Temple and Schur bounds for Fe₄ as a cubane

All 4 sites are Fe³⁺ (s = 5/2). H = Σ J Sᵢ·Sⱼ over 6 bonds (model values, cm⁻¹):
J = 40 on 1–3
J = 35 on 3–4
J = 30 on 1–2, 2–3, 2–4
J = 25 on 1–4
Bound E(S), the lowest energy of total spin S, and find the ground state's spin.

Bounds are rounded outwards (lower ones down, upper ones up), and the squared elements w and the terms of Schur's sum are rounded up. Errors and differences come from the printed numbers.

With S(…) summing spins, H is H₀ = 25 S₁·S₄ + 35 S(1,4)·S₃ + 30 S(1,3,4)·S₂ plus V = 5 S₁·S₃. If S(1,4) and S(1,3,4) have spins a and b, H₀ has Kambe's levels ε = −5 a(a+1) + 2.5 b(b+1) + 15 S(S+1) − 503.125. Also 5 S₁·S₃ ≥ −5×(5/2)×(5/2 + 1) = −43.75.

By Weyl, a sector's nth level is at least its nth ε − 43.75; ρ is this bound for n = 2. Its first Kambe state has ⟨H⟩ = η ≥ E, where each bond of V adds J × projection factors × the dot product of the groups it joins. V's squared elements w to other states follow from 6j symbols, and only nonzero ones are listed. Temple gives E ≥ η − Σw/(ρ − η) if η < ρ. The Schur complement gives E ≥ L if L < ρ and Σ w/(ε − 43.75 − L) ≤ η − L.

S = 0, 6 multiplets: (a, b) = (5, 5/2) at ε = −631.25, (4, 5/2) at −581.25, (3, 5/2) at −541.25, (2, 5/2) at −511.25, …
  η = −631.25 + 5×(1/2)×(−15) = −668.75, and ρ = −625.
  To (4, 5/2) at −581.25: w = 5²×275/144 < 47.75
  Temple: E ≥ −668.75 − 47.75/43.75 ≥ −669.842.
  Schur: L = −669.816 works, as 47.75/44.816 ≤ 1.0655 ≤ 1.066.

S = 1, 15 multiplets: (a, b) = (5, 5/2) at ε = −601.25, (5, 7/2) at −583.75, (4, 3/2) at −563.75, (4, 5/2) at −551.25, …
  η = −601.25 + 5×(1/2)×(−15) = −638.75, and ρ = −627.5.
  To (4, 5/2) at −551.25: w = 5²×275/144 < 47.75
  Temple: E ≥ −638.75 − 47.75/11.25 ≥ −642.995.
  Schur: L = −639.816 works, as 47.75/44.816 ≤ 1.0655 ≤ 1.066.

Diagonalization certifies −669.52197 ≤ E(0) ≤ −669.52196. Errors from that upper end, relative to η − E ≈ −668.75 + 669.52196 = 0.77196, with Schur and Ritz keeping the lowest Kambe states exactly:
  Weyl: ≥ −675 (710%)
  Temple: ≥ −669.842 (41%)
  1 state: ≥ −669.816 (38%), ≤ −668.75 (100%)
  2 states: ≥ −669.5276 (0.73%), ≤ −669.504 (2.3%)
  3 states: ≥ −669.52207 (0.014%), ≤ −669.52166 (0.039%)
Second-order perturbation theory, −668.75 − 47.75/50 ≈ −669.705, is too low by 24% of η − E.

For other spins Weyl gives E(2) ≥ −585 from (5, 5/2), E(3) ≥ −495 from (5, 5/2), E(4) ≥ −375 from (5, 5/2), and no less for the rest. So S = 0 is lowest, by between −639.816 + 669.52196 = 29.70596 and −638.75 + 669.52197 = 30.77197 cm⁻¹.